Relaxation rate of a facilitated spin chain with a softened constraint

In equilibrium the sites of an infinite chain independently hold 0 or 1, with probabilities 1/2 and 1/2. Site i is redrawn at rate 1 if all of {i + 1, i + 2} are 1, and at rate 1/10 otherwise. Bound the generator's gap Δ.

All bounds are rounded outwards (lower ones down, upper ones up). The percentage width comes from the printed bounds, as does the percentage after “at least”, which is rounded down.

Minus the generator is H = Σhᵢ, where hᵢ = g(1 − average over site i), and the rate g depends on the context, which is written with a dot for that site. Comparison with independent sites gives Δ ≥ 1/10.

On 2 free sites (in parentheses) between fixed ones, the nonzero blocks of H are
(00,01,10,11)00 (and 1 more with this spectrum): [[2,−1,−1,0], [−1,2,0,−1], [−1,0,2,−1], [0,−1,−1,2]]/20, eigenvalues 0, 1/10 (×2), 1/5
(00,01,10,11)10: [[2,−1,−1,0], [−1,11,0,−10], [−1,0,2,−1], [0,−10,−1,11]]/20, characteristic polynomial x(10x − 1)(200x² − 240x + 31), eigenvalues 0, 1/10, (12 − √82)/20, (12 + √82)/20
(00,01,10,11)11: [[11,−10,−1,0], [−10,20,0,−10], [−1,0,11,−10], [0,−10,−10,20]]/20, characteristic polynomial x(x − 1)(20x² − 42x + 13), eigenvalues 0, (21 − √181)/20, 1, (21 + √181)/20

On 3 free sites, the slowest blocks of H are
(000,001,010,011,100,101,110,111)00 (and 1 more with this spectrum): [[3,−1,−1,0,−1,0,0,0], [−1,3,0,−1,0,−1,0,0], [−1,0,3,−1,0,0,−1,0], [0,−1,−1,12,0,0,0,−10], [−1,0,0,0,3,−1,−1,0], [0,−1,0,0,−1,3,0,−1], [0,0,−1,0,−1,0,3,−1], [0,0,0,−10,0,−1,−1,12]]/20, characteristic polynomial x(10x − 1)²(5x − 1)²(400x³ − 600x² + 188x − 15), eigenvalues 0, 1/10 (×2), 0.127, 1/5 (×2), 0.268, …
(000,001,010,011,100,101,110,111)10: [[3,−1,−1,0,−1,0,0,0], [−1,12,0,−10,0,−1,0,0], [−1,0,3,−1,0,0,−1,0], [0,−10,−1,21,0,0,0,−10], [−1,0,0,0,3,−1,−1,0], [0,−1,0,0,−1,12,0,−10], [0,0,−1,0,−1,0,3,−1], [0,0,0,−10,0,−10,−1,21]]/20, characteristic polynomial x(10x − 1)(200x² − 240x + 31)(16000x⁴ − 41600x³ + 26720x² − 6064x + 435), eigenvalues 0, 1/10, 0.142, (12 − √82)/20, 0.247, …

A short certificate, checked exactly, is M = 0.16{h₁,h₂} + 0.32{h₂,h₃} + 0.3{h₃,h₄} + 0.22{h₄,h₅} + 0.45{h₁,h₃} + 0.25{h₂,h₄} + 0.3{h₃,h₅} + 0.4{h₁,h₄} + 0.6{h₂,h₅} + {h₁,h₅} + ΣᵢΣ_P aᵢ(P) g(P) Pᵢ ≥ 0, where h = Σg(P) P, with one projector P for each context:
context | g | a₁, a₂, a₃, a₄, a₅ | g − Σa
·00 | 1/10 | −0.01, 0, 0, 0, 0.01 | 0.1
·01 | 1/10 | 0, 0, 0, −0.01, 0.01 | 0.1
·10 | 1/10 | 0.01, −0.01, −0.02, 0.01, 0.01 | 0.1
·11 | 1 | 0.15, 0.2, 0.3, 0.15, 0.1 | 0.1
The anticommutators have total weight 1 at each distance up to 4, as in H², and farther terms commute and have products ≥ 0. So the translates of M add up to at most H² − 0.1H, and Δ ≥ 0.1.

Upper bounds. A test function Σₓe^(ikx)uₓ gives Δ ≤ f/S, its Dirichlet form over its variance, per site. Below, [w] is 1 where the string w occurs and 0 elsewhere. For u = [000] at k = 0, f sums probability × rate × |change|² over one direction of each move that contributes: 00(1→0)00 1/32 × 1/20 × 9; 00(1→0)01 1/32 × 1/20 × 4; 00(1→0)10 1/32 × 1/20 × 1; 00(1→0)11 1/32 × 1/2 × 1; 10(1→0)00 1/32 × 1/20 × 4; 10(1→0)01 1/32 × 1/20 × 1; 1(1→0)00 1/16 × 1/20 × 1. S is the Fourier sum of the covariances at all distances. The best few distinct bounds from each length of string, with k the best multiple of π/2 or π/3 for each u:
u | mean | covariance at distance 0, 1, … | k | S | f | Δ ≤
[0] | 1/2 | 1/4 | 0 | 1/4 | 13/160 | 13/40
[00] | 1/4 | 3/16, 1/16 | 0 | 5/16 | 21/320 | 21/100
[01] | 1/4 | 3/16, −1/16 | π | 5/16 | 57/320 | 57/100
[000] | 1/8 | 7/64, 3/64, 1/64 | 0 | 15/64 | 31/640 | 31/150
[010] | 1/8 | 7/64, −1/64, 1/64 | π | 11/64 | 23/640 | 23/110
[0000] | 1/16 | 15/256, 7/256, 3/256, 1/256 | 0 | 37/256 | 21/640 | 42/185
[00000] | 1/32 | 31/1024, 15/1024, 7/1024, 3/1024, … | 0 | 83/1024 | 107/5120 | 107/415
[000000] | 1/64 | 63/4096, 31/4096, 15/4096, 7/4096, … | 0 | 177/4096 | 261/20480 | 87/295
Optimizing u on 2, 3, 7, 9 sites (2, 4, 64, 256 parameters, 0.5 s) gives Δ ≤ 0.210, 0.180, 0.15651, 0.15617.

Lower bounds. Let εₘ be the least nonzero level of m consecutive terms with the worst fixed boundary. Terms more than 2 apart commute, so their products are ≥ 0, and ‖h‖ ≤ 1. Squaring the block and adding its translates, as Knabe did, then gives Δ ≥ (mεₘ − 2²)/(m − 2), which no length below makes positive. More flexibly, a semidefinite program makes Σᵢⱼhᵢhⱼ/(m − |i − j|) − γΣhᵢ/m + Y⊗1 − 1⊗Y ≥ 0 on the block, where Y acts on the excited states of m − 1 terms, within each class of strings that they connect. Over all translates Y cancels and only distant products are missing, so H² ≥ γH and Δ ≥ γ.
m | largest matrix | εₘ ≥ | that boundary | unknowns in Y | γ | seconds
3 | 8 | 1/10 | …00 | 24 | fails (≈ −0.046) | 0.02
4 | 16 | 1/10 | …00 | 112 | 0.116 | 0.04
5 | 32 | 1/10 | …00 | 480 | 0.1493 | 0.1
6 | 64 | 1/10 | …00 | 1984 | 0.1540 | 2
7 | 128 | 0.099999 | …00 | 8064 | 0.15558 | 79
8 | 256 | 0.099999 | …00 | – | not run | 0.1

What mattered at m = 6. Each version of that inequality is limited by a worst block state (uncertified), whose products at distance 0, 1, … add up to about the best γ, in units of its energy. With Y = 0 it has ≈0, ≈0, ≈0, 76, 11, 13% of its energy on successive terms, whereas Y forces equal shares.
version | % of its energy in the leading contexts | products by distance | γ
Y = 0 | ·11: 60, ·00: 17, ·01: 12, ·10: 11 | 0.6443, −0.2128, −0.3382, ≈0, ≈0, ≈0 | 0.0933
no products beyond distance 2 | ·00: 36, ·10: 29, ·11: 18, ·01: 17 | 0.259, −0.063, −0.082 | 0.114
full | ·00: 38, ·10: 27, ·11: 19, ·01: 16 | 0.270, −0.073, −0.066, 0.016, 0.006, 0.001 | 0.1540

So 0.15558 ≤ Δ ≤ 0.15617, a width of 0.38% of the upper bound. The level ε₈ ≤ 0.100001, with ≈0, ≈0, ≈0, ≈0, ≈0, ≈0, 40, 60% of its energy on successive terms (averaged over its degenerate states), lies at least 35% below Δ: the ends put it inside the bulk gap.